Delsarte–Yudin and Cohn–Woo three-point bounds for 65 particles on the sphere S⁷ with the Riesz repulsion 1/r⁸

N = 65 classical particles lie on the unit sphere in ℝ⁸, and r is the chord between two. The energy E sums 1/r⁸ over all 2080 pairs, and E₀ is its minimum.

Bounds are rounded outwards (lower ones down, upper ones up). The percentages that pairs and triples leave or close come from the printed bounds, and shares of the slack are rounded so that they add up.

With t = x·y = 1 − r²/2, a pair has f(t) = 1/(2 − 2t)⁴. The zonal polynomials of S⁷ are P₁ = t, P₂ = (8t² − 1)/7, P₃ = (10t³ − 3t)/7, P₄ = (40t⁴ − 20t² + 1)/21, P₅ = (56t⁵ − 40t³ + 5t)/21, … By the addition theorem, each structure factor S_k = 1 + (2/65) Σ_pairs P_k(t) is a sum of squares. For h = Σ c_k P_k,
E = 2112.5 c₀ − 32.5 h(1) + Σ_pairs (f − h) + 32.5 Σ_(k≥1) c_k S_k,
so E₀ ≥ 2112.5 c₀ − 32.5 h(1) if h ≤ f and c₁, c₂, … ≥ 0.

Where should h touch f? The uniform moments are ⟨t^j⟩ = 0, 1/8, 0, 3/80, 0, … If S₁ to S_m vanished, a particle's 64 partners would have Σ t^j = 65⟨t^j⟩ − 1 = −1, 57/8, −1, 23/16, −1, … up to j = m. Rule m, the Gauss or Radau quadrature for these sums, puts w partners at each root t of a polynomial. As f's derivatives are nonnegative, its Hermite interpolant there is an h ≤ f. Each has c_k ≥ 0, and proves E₀ ≥ 32.5 Σ w f. The last column is the rule's own 1 + Σ w P_(m+1)(t), which no real configuration can make negative. All entries are calculated from the unrounded t and w.
m | polynomial | t (w) | f(t) | lower bound | S_(m+1)
1 | 64t + 1 | −0.016 (64) | 0.05874 | 122 | −8.1
2 | (t + 1)(72t − 7) | −1 (6.58), 0.097 (57.42) | 0.003906, 0.09409 | 176 | −7.9
3 | 64t² + 8t − 7 | −0.399 (27.54), 0.274 (36.46) | 0.01631, 0.2251 | 281.2 | −1.0
4 | (t + 1)(70t² + 2t − 7) | −1 (0.8), −0.331 (30.49), 0.302 (32.71) | 0.003906, 0.01992, 0.2637 | 300.1 | 0.43
At m = 5, 30t³ + 40t² − t − 4 has a root outside (−1, 1). Rule 4 has S₆ = 3.3, S₇ = 0.032, S₈ = 0.99, S₉ = 0.29, S₁₀ = 2.1, and nothing negative up to k = 18, so by duality those degrees add nothing.

For an explicit h of degree 4, round the nodes to −1, −0.3, −0.3, 0.3, 0.3 (doubled where h is tangent). Calculated unrounded and shown to 4 decimals, f's divided differences are
order 0: 0.0039, 0.0219, 0.0219, 0.2603, 0.2603
order 1: 0.0257, 0.0673, 0.3974, 1.4875
order 2: 0.0595, 0.5501, 1.8168
order 3: 0.3774, 2.1113
order 4: 1.3338
h = 0.0039 + 0.0257(t + 1) + 0.0595(t + 1)(t + 0.3) + 0.3774(t + 1)(t + 0.3)² + 1.3338(t + 1)(t + 0.3)²(t − 0.3)
= 0.0454 + 0.2074t + 0.9434t² + 2.1113t³ + 1.3338t⁴
= 0.2133 + 0.8407 P₁ + 1.409 P₂ + 1.4779 P₃ + 0.7002 P₄.
Here f − h = (t + 1)(t + 0.3)²(t − 0.3)² f⁽⁵⁾(ξ)/120 ≥ 0, h(1) = 4.641 and E₀ ≥ 299.

Could real particles follow rule 4? Call its shells A, B, C. The polynomials ℓ_a = Σ ℓ_ak P_k that are 1 on shell a and 0 on the others are 0.0287 + 0.0328 P₁ + 1.0041 P₂, 0.4184 − 1.647 P₁ − 2.0654 P₂, 0.5529 + 1.6142 P₁ + 1.0613 P₂. Sums of their products would be uniform averages, so a pair in shell c, at t, would carry 65 Σ ℓ_ak ℓ_bk P_k(t)/n_k − ℓ_a(1)δ_bc − ℓ_b(1)δ_ac triangles with the other sides a and b, where n_k = 1, 8, 35 counts harmonics. The table uses the unrounded t and ℓ, and takes each triangle on one of its sides.
ab on c | Gram determinant | count
AA on A | −4 | −0.214
AB on A | −1.771 | 0.661
AC on A | −0.487 | −0.648
BB on A | −0.438 | −2.737
BC on A | −0.001 | 32.567
CC on A | −0.365 | 0.791
BB on B | 0.599 | 10.536
BC on B | 0.756 | 19.027
CC on B | 0.647 | 12.828
CC on C | 0.781 | 19.731
The count is negative for AA on A, AC on A and BB on A. The count is positive, although a negative determinant forbids the triangle, for AB on A, BC on A and CC on A.

For three distinct particles x, y, z let u = x·y, v = x·z, p = y·z − uv and q = (1 − u²)(1 − v²). The zonal polynomials of the azimuths about x become Q₀ = 1, Q₁ = p, Q₂ = (7p² − q)/6, Q₃ = (3p³ − pq)/2, Q₄ = (33p⁴ − 18p²q + q²)/16, Q₅ = (143p⁵ − 110p³q + 15pq²)/48, … Averaged over triples, M_k[i, j] = 63⟨u^i v^j Q_k⟩ + ⟨u^(i+j) (1 − u²)^k⟩ is positive semidefinite, by the same addition theorem, and the Gram determinant requires q ≥ p². A semidefinite program adds this up to total degree D, and interval arithmetic verifies its bound.
D | moments | nearest shells t (w) with w > 0.06, uncertified | lower bound | seconds
8 | 40 | −1 (0.7), −0.85 (0.2), −0.33 (30.4), 0.3 (31.8), 0.38 (0.9) | 301.16 | 0.2
10 | 66 | …, −0.85 (0.3), −0.4 (5.1), −0.31 (25.6), 0.3 (32.3), 0.5 (0.1) | 302.34 | 0.97
12 | 101 | …, −0.92 (0.1), −0.55 (1.7), −0.31 (29.2), 0.02 (0.5), 0.31 (31.9) | 302.95 | 4.3
14 | 146 | …, −0.6 (1), −0.32 (27.9), −0.18 (2.1), 0.11 (0.9), 0.31 (31.4) | 303.42 | 7.3
16 | 203 | …, −0.38 (6.3), −0.3 (23.7), 0.002 (0.4), 0.22 (2.1), 0.31 (30) | 303.54 | 16

The best of 1000 numerical descents has, numerically, 9 kinds of site, with t from −0.995 to 0.408. Its verified energy gives 303.54 ≤ E₀ ≤ 310.89. Pairs alone leave 3.5% of the upper bound. Triples close 9.8% of that at D = 8, 20.8% at D = 10, 26.4% at D = 12, 30.8% at D = 14 and 31.9% at D = 16, leaving 2.4%.

At D = 10 the gain over pairs (uncertified) falls to 75% without M₀, 22% without M₁, 57% without M₂ and 34% without M₃. It stays above 95% without any one of q ≥ p², M₄ and M₅. At D = 16, S₁ to S₆ are 0.0011, 0.00027, 0, 0.060, 0.45, 3.1 in the relaxed optimum (where 0 means under 10⁻⁴) and 0.0027, 0.016, 0.021, 0.17, 0.33, 3.1 in the trial. On the trial, the certificate's slack comes from penalized triangles (40%), M₃ (30%), M₂ (13%), M₁ (7%), M₀ (7%) and smaller terms (3%). No pair's slack can exceed the gap, so interval bounds on it show that a ground state has every r ≥ 0.65.